Exactly solvable pieces for the spin-3/2 Heisenberg model on the square lattice

Spins 3/2 sit on the infinite square lattice. Its 2D cell has one site (A), and A(1,0) is A shifted by (1,0) cells. Each cell's two bonds are equivalent, with J = 1: A–A(1,0), A–A(0,1).
H = Σ J Sᵢ·Sⱼ counts each bond once, with ħ = 1. Bound the ground-state energy per site, e.

Decimal bounds are rounded outwards (lower ones down, upper ones up). Gaps and percentages come from the printed numbers.

Let c be the mean of ⟨S·S⟩ over the bonds. There are 2 bonds per site, so e = 2c. An operator inequality on a small piece, averaged over its symmetry copies, constrains c in any state. Minimizing e under such constraints gives a lower bound. A piece's sites are numbered as listed, and a sum of spins shares its letter with its quantum number.

Single bonds allow −15/4 ≤ c ≤ 9/4, so e ≥ −15/2, with the optimum c = −15/4.

Stars.
(a) On the four-arm star {A, A(1,0), A(−1,0), A(0,1), A(0,−1)}, K = S₂+S₃+S₄+S₅ and T = S₁+K give S₁·K = (1/2)T(T+1) − (1/2)K(K+1) − 15/8, with minimum −21/2 at (K, T) = (6, 9/2) (next −9 at (5, 7/2), then −15/2 at (4, 5/2)). Its four bonds give 4c ≥ −21/2, which the last optimum's −15 violates.
By (a), e = (1/2)(4c) ≥ −21/4, now at c = −21/8.

Complete multipartite pieces.
(b) On the square {A, A(1,1), A(1,0), A(0,1)} (opposite corners first), K = S₁+S₂, L = S₃+S₄ and T = K+L give K·L = (1/2)T(T+1) − (1/2)L(L+1) − (1/2)K(K+1), with minimum −12 at (K, L, T) = (3, 3, 0) (next −11 at (3, 3, 1)). Its four bonds give 4c ≥ −12, which the last optimum's −21/2 satisfies.
They gain nothing, as c = −21/8 still satisfies the one inequality kept for these pieces.

Trial states give upper bounds.
Put A up, reversing with each step along the first or second axis. Then 2 of 2 bonds are antiparallel, so c = −9/4 and e ≤ −9/2 = −4.5.
On each antiparallel bond, with i up and j down, now apply exp(−2iθ SˣᵢSʸⱼ), and write s = sin θ, u = cos θ. These gates commute, and a partner of spin S shortens a site's mean spin by u^(2S). Summing 2S over a site's partners gives m = 12. With g = uᵐ⁻¹, a gated bond's ⟨S·S⟩ is multiplied by gᵢgⱼ + s(gᵢ + gⱼ):
  c = −(9/4)u²² − (9/2)su¹¹
At s = 0.09, c ≈ −2.4447 and e ≤ −4.8894.

Each row keeps the pieces above it, except in the last column. Gaps run from the exact fractions above to the −4.8894 of the gated state, relative to its magnitude.
pieces added | inequalities kept for these pieces (the strongest for each left side) | e ≥ | gap | e ≥ from these and single bonds
single bonds | 2 | −7.5000 | 53% | −7.5000
stars | 1 | −5.2500 | 7.4% | −5.2500
complete multipartite pieces | 1 | −5.2500 | 7.4% | −6.0000
The last column also rests on:
  for complete multipartite pieces, e = (1/2)(4c) ≥ −6

So −5.2500 ≤ e ≤ −4.8894.